Hydrogen in a hard sphere with a field gradient, an axial octupole and a magnetic field

In atomic units and without spin, H = ½(p + A)² − 1/r − 3(2z² − x² − y²) + 10(2z³ − 3x²z − 3y²z), with A = 5(−y, x, 0), in the continuum ball r < 1, with ψ = 0 at its wall. Enclose E, the lowest level with L_z = −1. Levels are counted within that sector.

Bounds are rounded outwards (lower ones and floors down, upper ones up). Gaps come from the printed numbers.

Split off U = −3(2z² − x² − y²) + 10(2z³ − 3x²z − 3y²z) + 12.5(x² + y²), which is at least −6 − 20 = −26 in the ball. The rest, including 5L_z, separates, and local energies bound its first levels:
level | orbital | at least | with U = −26
1 | 2p | 3.22 | −22.78
2 | 3d | 9.96 | −16.04
3 | 4f | 17.89 | −8.11
4 | 3p | 22.47 | −3.53
5 | 5g | 27.03 | 1.03
6 | 4d | 34.31 | 8.31
7 | 6h | 37.37 | 11.37
8 | 5f | 47.39 | 21.39

Try f = r(1 − r)Y(1, −1), where Y(ℓ, m) are normalized spherical harmonics with Condon–Shortley signs.
  (2z² − x² − y²)Y(1, −1) = r²[−(2/5)Y(1, −1) + (6√14/35)Y(3, −1)], and ⟨r²⟩ = 5/12.
  (2z³ − 3x²z − 3y²z)Y(1, −1) = r³[−(6√5/35)Y(2, −1) + (2√30/21)Y(4, −1)], and ⟨r³⟩ = 7/24.
  (x² + y²)Y(1, −1) = r²[(4/5)Y(1, −1) − (2√14/35)Y(3, −1)], and ⟨r²⟩ = 5/12.
With ⟨½p²⟩ = 21/2 and ⟨1/r⟩ = 7/4, E ≤ 10.5 − 1.75 − 5 + 0.5 + 25/6 ≤ 8.42, and the variance is 62.71. Temple's bound E ≥ ⟨H⟩ − variance/(ρ − ⟨H⟩) needs a floor ρ under level 2 but above ⟨H⟩, and −16.04 is too low.

To raise it, replace U by sU − 26(1 − s), so that every level rises with s. A floor ρ for one level then stays valid at larger s. There, each negative root of (H − ρ)v = μ(H − ρ)²v in a basis gives a floor ρ + 1/μ for one of the levels below (Lehmann). With 105 polynomials, and each s chosen beforehand from their Ritz values:
s | floor used | new floors, from level 1 | seconds, given the matrices
0.3 | 21.39 for level 8 | −13.82, −7.46, 0.41, 5.42, 9.63, 16.77, 20.04 | 0.005
0.4 | 20.04 for level 7 | −10.86, −4.63, 3.22, 8.40, 12.49, 19.58 | 0.004
0.6 | 19.58 for level 6 | −4.97, 1.01, 8.78, 14.34, 18.20 | 0.004
0.7 | 18.20 for level 5 | −2.05, 3.81, 11.53, 17.30 | 0.004
0.9 | 17.30 for level 4 | 3.77, 9.36, 17.00 | 0.004
1 | 17.00 for level 3 | 6.67, 12.11 | 0.004
With ρ = 12.11 as the floor for level 2, the single function f gives E ≥ 8.417 − 62.71/3.693 ≥ −9. Three orthogonal functions, each normalized, do better:
function | row of H | row of H² | coefficient
r(1 − r)Y(1, −1) | 8.417, 5.461, −1.260 | 133.55, 331.54, −46.30 | 15
r(1 − r)(r − 5/8)Y(1, −1) | 5.461, 29.879, −0.976 | 331.54, 1529.20, −75.45 | −3
r²(1 − r)Y(2, −1) | −1.260, −0.976, 14.700 | −46.30, −75.45, 385.06 | 1
That mixture has ⟨H⟩ ≈ 1654.002/235 ≈ 7.038, ⟨H²⟩ ≈ 13421.71/235 ≈ 57.11 and variance 7.58, so 5.5 ≤ E ≤ 7.1.

Lehmann's lower bound is Temple's for the best mixture. Here it and Ritz's upper bound use polynomials in r, x, y and z that vanish at the wall, and Δ ≈ 5.44 is the distance to level 2.
degree | functions | Lehmann from 12.11 | Ritz | gap/Δ | seconds, given the matrices
2 | 1 | −9 | 9 | 3.3 | 0.003
3 | 3 | 5.5 | 7.0 | 0.28 | 0.003
4 | 6 | 6.10 | 6.81 | 0.13 | 0.003
5 | 10 | 6.57 | 6.70 | 0.024 | 0.003
6 | 15 | 6.647 | 6.682 | 0.0064 | 0.003
8 | 28 | 6.67516 | 6.67594 | 1.4e-4 | 0.004
10 | 45 | 6.67561 | 6.67573 | 2.2e-5 | 0.004
12 | 66 | 6.6757062 | 6.6757114 | 9.6e-7 | 0.005
The first floor, −16.04, is below E itself.

The best function has ⟨2z² − x² − y²⟩ ≈ −0.0671 (f has −0.167), ⟨2z³ − 3x²z − 3y²z⟩ ≈ −0.0383 (f has 0) and ⟨x² + y²⟩ ≈ 0.248 (f has 0.333), and its largest weights are 0.96641 on Y(1, −1), 0.01566 on Y(3, −1), 0.01486 on Y(2, −1), 0.00292 on Y(4, −1) and 1.1e-4 on Y(6, −1) (uncertified).

Scaling the applied fields:
factor | steps in s | level 2's floor before | after | lower | upper
0.1 | 1 | 11.86 | 14.45 | 7.7998 | 7.7999
0.3 | 1 | 5.66 | 13.21 | 7.1481 | 7.1482
0.7 | 4 | −6.74 | 12.53 | 6.5675 | 6.5676
1 | 6 | −16.04 | 12.11 | 6.6757 | 6.6758
1.3 | 9 | −25.34 | 11.86 | 7.1405 | 7.1406